Casimir inequalities for the spin-(1, ½, ½, 1) Heisenberg orthogonal-dimer chain

Each cell n ∈ ℤ has spins aₙ, bₙ, cₙ and dₙ of lengths 1, ½, ½ and 1 (ħ = 1), and

H = Σₙ [2 (aₙ·bₙ + aₙ·cₙ + bₙ·dₙ + cₙ·dₙ) − 3 (bₙ·cₙ + dₙ·aₙ₊₁)].

Bound the ground-state energy per cell, e, in exact rationals by adding angular momenta.

Bounds and percentage ranges are rounded outwards (lower ends down, upper ends up). The gap and percentages come from the printed bounds.

Averaged over n, let x = ⟨aₙ·bₙ + aₙ·cₙ + bₙ·dₙ + cₙ·dₙ⟩/4, y = ⟨bₙ·cₙ⟩ and z = ⟨dₙ·aₙ₊₁⟩, so that e = 8x − 3y − 3z. A block here is two groups of spins, with one coupling inside each and one between them. The pairs in a group of total length A add up to [A(A + 1) − Σs(s + 1)]/2, and groups of lengths A ≥ B have a scalar product in [−B(A + 1), AB]. A block's lowest level, averaged over its images under the lattice's symmetries, is a linear inequality on the means, and a linear program combines these.

Single bonds give x ≥ −1, y ≤ 1/4 and z ≤ 1, so e ≥ −8 − 3/4 − 3 = −47/4 = −11.75.

Blocks of three spins:
- b₁·(a₁ + d₁) ≥ −½×(2 + 1), so x ≥ −3/4 (the last optimum had −1).
Then e = 8x − 3y − 3z ≥ −6 − 3/4 − 3 = −39/4 = −9.75. An optimal point is x = −3/4, y = 1/4, z = 1. Such blocks of four, five or six gain nothing in x, y and z alone.

All two-group blocks of up to six among seven consecutive spins (ordered a₁, b₁, c₁, d₁, a₂, …), with 11 unknowns, stay at −39/4.

From above, take products of blocks in which two groups at full length are coupled to their least total spin. The projection theorem gives the moments, and a bond between blocks has their product. Periods of 1 and 2 cells were searched.
- Single spins, repeated every cell: point a₁, d₁ up and b₁, c₁ down. Then x = −1/2, y = 1/4 and z = 1, so e ≤ −31/4 = −7.75.
- Pairs: nothing lower was found.
- Up to five spins, repeated every cell: couple a₁ + d₁ (spin 2) with b₁ + c₁ (spin 1) to total spin 1, pointing up, so that, for example, ⟨a₁·b₁⟩ = −3/4, ⟨aᶻ₁⟩ = 3/4 and ⟨bᶻ₁⟩ = −1/4. Then x = −3/4, y = 1/4 and z = 9/16, so e ≤ −135/16 = −8.4375.

Numerically, locally translation-invariant density matrices on 9 spins certify e ≥ −9.167 (2 s for the best cluster tried), and a matrix-product state of bond dimension 32 certifies e ≤ −9.143 (0.8 s). The gap between the rational bounds −39/4 and −135/16 is 1.31, about 14% of |e| ≈ 9.143. By the numerical bounds, the rational lower bound's own error is 44 to 47% of that gap.

The matrix-product state has x = −0.7086, y = 0.2500 and z = 0.9083 (uncertified). Its excess over −39/4 is the sum of each inequality's slack times its multiplier:

inequality | slack | multiplier | product
x ≥ −3/4 | 0.0414 | 8 | 0.3312
y ≤ 1/4 | 0.0000 | 3 | 0.0000
z ≤ 1 | 0.0917 | 3 | 0.2751

These products, from the rounded means, add up to 0.6063.